Casimir bounds for a Heisenberg magnet on an infinite decorated chain of three sites per cell

Site i has spin sᵢ and spin vector Sᵢ (ħ = 1). H is the sum of h over all shifts of the site numbers by multiples of 3. Enclose the ground-state energy per cell, e₀, for
  (a) h = S₁·S₂ + S₂·S₃ + S₂·S₅ + S₃·S₆, with spin 2 on sites 1 and 3; 1 on site 2
  (b) h = S₁·S₂ + S₂·S₃ + S₂·S₅ + S₃·S₆, with spin 1/2 on sites 1 and 3; 5/2 on site 2
  (c) h = 3S₁·S₂ + 3S₂·S₃ + 5S₂·S₅ + 4S₃·S₆, with all spins 3/2
  (d) h = 3S₁·S₂ + 3S₂·S₃ + 2S₂·S₅ + 3S₃·S₆, with all spins 3/2

Bounds are rounded outwards (lower ones down, upper ones up). Percentages come from the rounded numbers as printed.

(a) Giving each term its own lowest eigenvalue, e₀ ≥ −14. Larger blocks can do better, and the addition of angular momenta solves some of them. Translates of a term count as the same term.

If the spins of two groups of sites add up to p ≥ q, the scalar product of their spin vectors is at least −q(p + 1). Allowing stars (a site with some of its neighbours), write h as the sum of the left sides in
  (1/2)S₁·S₂ ≥ −(1/2)·1·3 = −3/2
  (1/2)S₅·(S₂ + S₄ + S₆ + S₈) ≥ −(1/2)·1·7 = −7/2
  (1/2)S₆·(S₃ + S₅ + S₉) ≥ −(1/2)·2·6 = −6
The shared terms add up: 1/2 + 1/2 = 1 for S₁·S₂, S₂·S₃; (1/2)·2 = 1 for S₂·S₅, S₃·S₆. So e₀ ≥ −11. Allowing bipartite blocks (two groups with every bond between them) gains nothing.

For an upper bound, take the state, repeated every six sites, with
  S₁ᶻ = S₃ᶻ = 2, S₂ᶻ = −1, S₄ᶻ = S₆ᶻ = −2, S₅ᶻ = 1
A bond between separate factors of the state gives ⟨Sᵢᶻ⟩⟨Sⱼᶻ⟩. Two cells give e₀ ≤ [2·(−1) + (−1)·2 − 1 + 2·(−2) − 2 − 2 − 1 + (−2)·2]/2 = −9.

Hence −11 ≤ e₀ ≤ −9, a gap of 22% of the trial energy's depth below the spectrum's mean (at 0).

(b) Term by term, e₀ ≥ −13.

Allowing stars, write h as the sum of the left sides in
  (1/2)S₁·S₂ ≥ −(1/2)·(1/2)·(7/2) = −7/8
  (1/2)S₅·(S₂ + S₄ + S₆ + S₈) ≥ −(1/2)·(5/2)·7 = −35/4
  (1/2)S₆·(S₃ + S₅ + S₉) ≥ −(1/2)·(1/2)·(9/2) = −9/8
Here 1/2 + 1/2 = 1 for S₁·S₂, S₂·S₃; (1/2)·2 = 1 for S₂·S₅, S₃·S₆. So e₀ ≥ −43/4 = −10.75. Allowing bipartite blocks gains nothing.

For an upper bound, take the state, repeated every six sites, with
  S₁ᶻ = S₃ᶻ = 1/2, S₂ᶻ = −5/2, S₄ᶻ = S₆ᶻ = −1/2, S₅ᶻ = 5/2
Two cells give e₀ ≤ [(1/2)·(−5/2) + (−5/2)·(1/2) + (−5/2)·(5/2) + (1/2)·(−1/2) + (−1/2)·(5/2) + (5/2)·(−1/2) + (5/2)·(−5/2) + (−1/2)·(1/2)]/2 = −9.

Hence −10.75 ≤ e₀ ≤ −9, a gap of 19% of the trial energy's depth below the spectrum's mean (at 0). A ring of 9 sites, which the trial state does not fit, gives −7.338 (uncertified).

(c) Term by term, e₀ ≥ −225/4.

Allowing stars, write h as the sum of the left sides in
  (1/2)S₁·S₂ ≥ −(1/2)·(3/2)·(5/2) = −15/8
  (5/2)S₅·(S₂ + S₄ + S₆ + S₈) ≥ −(5/2)·(3/2)·7 = −105/4
  (3/2)S₆·(S₃ + S₉) ≥ −(3/2)·(3/2)·4 = −9
  (1/2)S₆·(S₃ + S₅ + S₉) ≥ −(1/2)·(3/2)·(11/2) = −33/8
Here 1/2 + 5/2 = 3 for S₁·S₂; (5/2)·2 = 5 for S₂·S₅; 5/2 + 1/2 = 3 for S₂·S₃; (3/2)·2 + (1/2)·2 = 4 for S₃·S₆. So e₀ ≥ −165/4 = −41.25. Allowing bipartite blocks gains nothing.

For an upper bound, take the state, repeated every six sites, with
  S₁ᶻ = S₃ᶻ = S₅ᶻ = −3/2, S₂ᶻ = S₄ᶻ = S₆ᶻ = 3/2
Two cells give e₀ ≤ [3·(−3/2)·(3/2) + 3·(3/2)·(−3/2) + 5·(3/2)·(−3/2) + 4·(−3/2)·(3/2) + 3·(3/2)·(−3/2) + 3·(−3/2)·(3/2) + 5·(−3/2)·(3/2) + 4·(3/2)·(−3/2)]/2 = −135/4 = −33.75.

Hence −41.25 ≤ e₀ ≤ −33.75, a gap of 22% of the trial energy's depth below the spectrum's mean (at 0).

(d) Term by term, e₀ ≥ −165/4.

Allowing stars, write h as the sum of the left sides in
  (3/2)S₁·S₂ ≥ −(3/2)·(3/2)·(5/2) = −45/8
  (1/2)S₂·(S₁ + S₃) ≥ −(1/2)·(3/2)·4 = −3
  S₅·(S₂ + S₄ + S₆ + S₈) ≥ −(3/2)·7 = −21/2
  (3/2)S₆·(S₃ + S₅ + S₉) ≥ −(3/2)·(3/2)·(11/2) = −99/8
Here 3/2 + 1/2 + 1 = 3 for S₁·S₂; 1/2 + 1 + 3/2 = 3 for S₂·S₃; 1·2 = 2 for S₂·S₅; (3/2)·2 = 3 for S₃·S₆. So e₀ ≥ −63/2 = −31.5. Allowing bipartite blocks gains nothing.

For an upper bound, take the state, repeated every six sites, with
  S₄ + S₆ + S₈ (spin 9/2) and S₅ coupled to spin 3 down, with scalar product −33/4 and ⟨S₄ᶻ⟩ = ⟨S₆ᶻ⟩ = ⟨S₈ᶻ⟩ = −11/8, ⟨S₅ᶻ⟩ = 9/8
  S₁ᶻ = S₃ᶻ = 3/2
In a group of sites at its largest spin p, Sᵢ acts as sᵢ/p times the group's spin, and an inner bond gives sᵢsⱼ. The moments follow from a rule: if spins p and q are coupled to total spin S with Sᶻ = S, the first has the mean z component [S(S+1) + p(p+1) − q(q+1)]/(2S + 2). Two cells give e₀ ≤ [3·(3/2)·(−11/8) + 3·(−11/8)·(3/2) + 2·(−11/8)·(9/8) + 3·(3/2)·(−11/8) + 3·(−11/4) + 3·(−11/4) + 2·(−11/4) + 3·(−11/8)·(3/2)]/2 = −1595/64 ≤ −24.9218.

Hence −31.5 ≤ e₀ ≤ −24.9218, a gap of 26% of the trial energy's depth below the spectrum's mean (at 0).